A moment bootstrap for the spinless t–V model on the simple cubic lattice at n = 1/2

Spinless fermions move on an infinite three-dimensional lattice. The bond vectors, in the lattice basis, are (1,0,0), (0,1,0), (0,0,1). Each site has six bonds.

  H = Σ_bonds [−t T_ij + V q_i q_j],

with T_ij = c†_i c_j + h.c. and q_i = n_i − ½. Here t = 1 and V = 1.5. There are n = 1/2 fermions per site, and e is the ground-state energy per site. Which families of operators raise the lower bound on e most?

Bounds on e are rounded outwards (lower ones down, upper ones up), and a tiny safety margin can shift even round values. Gaps and percentages come from the rounded bounds.

For any operators O_a, the matrix ⟨O_a† O_b⟩ is positive semidefinite. The expectation values (moments) of a ground state averaged over the symmetries of H, particle–hole included, obey this. So the least energy of all symmetric moments that do, and that have the given density, is a lower bound, which a sum of squares certifies. Sites are named by position, so 100 is the site at (1,0,0). The equation of motion
  [c(111), H] = −[c(011) + c(101) + c(110) + c(112) + c(121) + c(211)] + 1.5 [q(011) + q(101) + q(110) + q(112) + q(121) + q(211)] c(111)
suggests which O to try.

Positive density matrices on single bonds, kept throughout, give e ≥ −4.1251. At that optimum the amplitudes g = ⟨c†_i c_j⟩ around a site have Σg² = 6 × 0.500² ≈ 1.500, above Pauli's limit ⟨n⟩(1 − ⟨n⟩) = 0.500 × 0.500 ≈ 0.250. Operators are taken from windows: those of radius 0 to 2, counted in bonds, around the sites 000 001 010 011 100 101 hold 6, 26 and 68 sites. Taking as O every c_i and c†_i in the largest window gives −2.1944. With windows of radius 0, 1 and 2 this bound is −2.6251, −2.2524 and −2.1944.

Upper bounds come from trial states. Uncorrelated sites, filled at random, have energy 0. A Hartree–Fock state in a doubled cell (densities that differ by up to 0.85 on equivalent sites) gives e ≤ −1.4718. Separate rods holding 13/18 of the bonds, in matrix-product states of bond dimension 50, give e ≤ −1.1676. A gap is the distance from a lower bound to −1.4718, relative to the energy 1.4718 gained over the uncorrelated sites.

Each round now tries every remaining family and keeps the best. One-site operators fill the window of radius 2, and the others that of radius 1, which has 44 bonds. Here a pair i, j is a bond; a triple i, j, k is any three connected sites; l is two bonds from i. Adjoints are included. The 7-site ρ is the density matrix of the sites 000 001 010 011 100 101 110. Each entry is the rise of the rounded lower bound, in percent of the distance 0.7226 from −2.1944 to the upper bound, and 0 stands for anything under 0.05.
family | new moments at first | round 1 | round 2
{n_i, c†_i c_j} | 73 | 35.7 | 3.8
c_i c_j | 26 | 0 | 0
q_i c_j | 64 | 90.3 | kept
q_i q_j | 26 | 0 | 0
c_i c_j c_k | 115 | 0 | 0
c†_i c_l | 154 | 0 | 0
7-site ρ | 102 | 44.5 | 0
Most of what 7-site ρ offered in round 1 is also supplied by q_i c_j. Most of what {n_i, c†_i c_j} offered in round 1 is also supplied by q_i c_j.

In the ladder each row adds to those above it. The last columns are some uncertified means at one optimum. Sums and limits use their unrounded values.
added | moments | largest matrix | seconds for this solve alone | lower bound | gap | T_ij | q_i q_j | Σg² | Pauli's limit
bonds only | 2 | 2 | <0.1 | −4.1251 | 180% | 1.000 | −0.250 | 1.500 | 0.250
c_i | 14 | 68 | <0.1 | −2.1944 | 49% | 0.356 | −0.250 | 0.191 | 0.250
q_i c_j | 78 | 156 | 0.4 | −1.5416 | 4.7% | 0.247 | −0.178 | 0.092 | 0.250
{n_i, c†_i c_j} | 147 | 157 | 0.7 | −1.5140 | 2.9% | 0.237 | −0.179 | 0.084 | 0.250
all the others at once | 584 | 381 | 9 | −1.5124 | 2.8% | 0.237 | −0.178 | 0.084 | 0.250

From the bound −1.5140 after round 2, leaving out c_i costs 0.5067; q_i c_j costs 0.4227; {n_i, c†_i c_j} costs 0.0276.

The gap 0.0406 of the best bound splits among the terms of H by the difference of their uncertified means:
term | coefficient per site | mean in the bound | in the best trial state | part of the gap
T_ij | −3 | 0.23667 | 0.20658 | 0.0903
q_i q_j | 4.5 | −0.17830 | −0.18937 | −0.0498
These approximate parts add up to 0.0405.

Result: −1.5124 ≤ e ≤ −1.4718, a gap of 2.8%.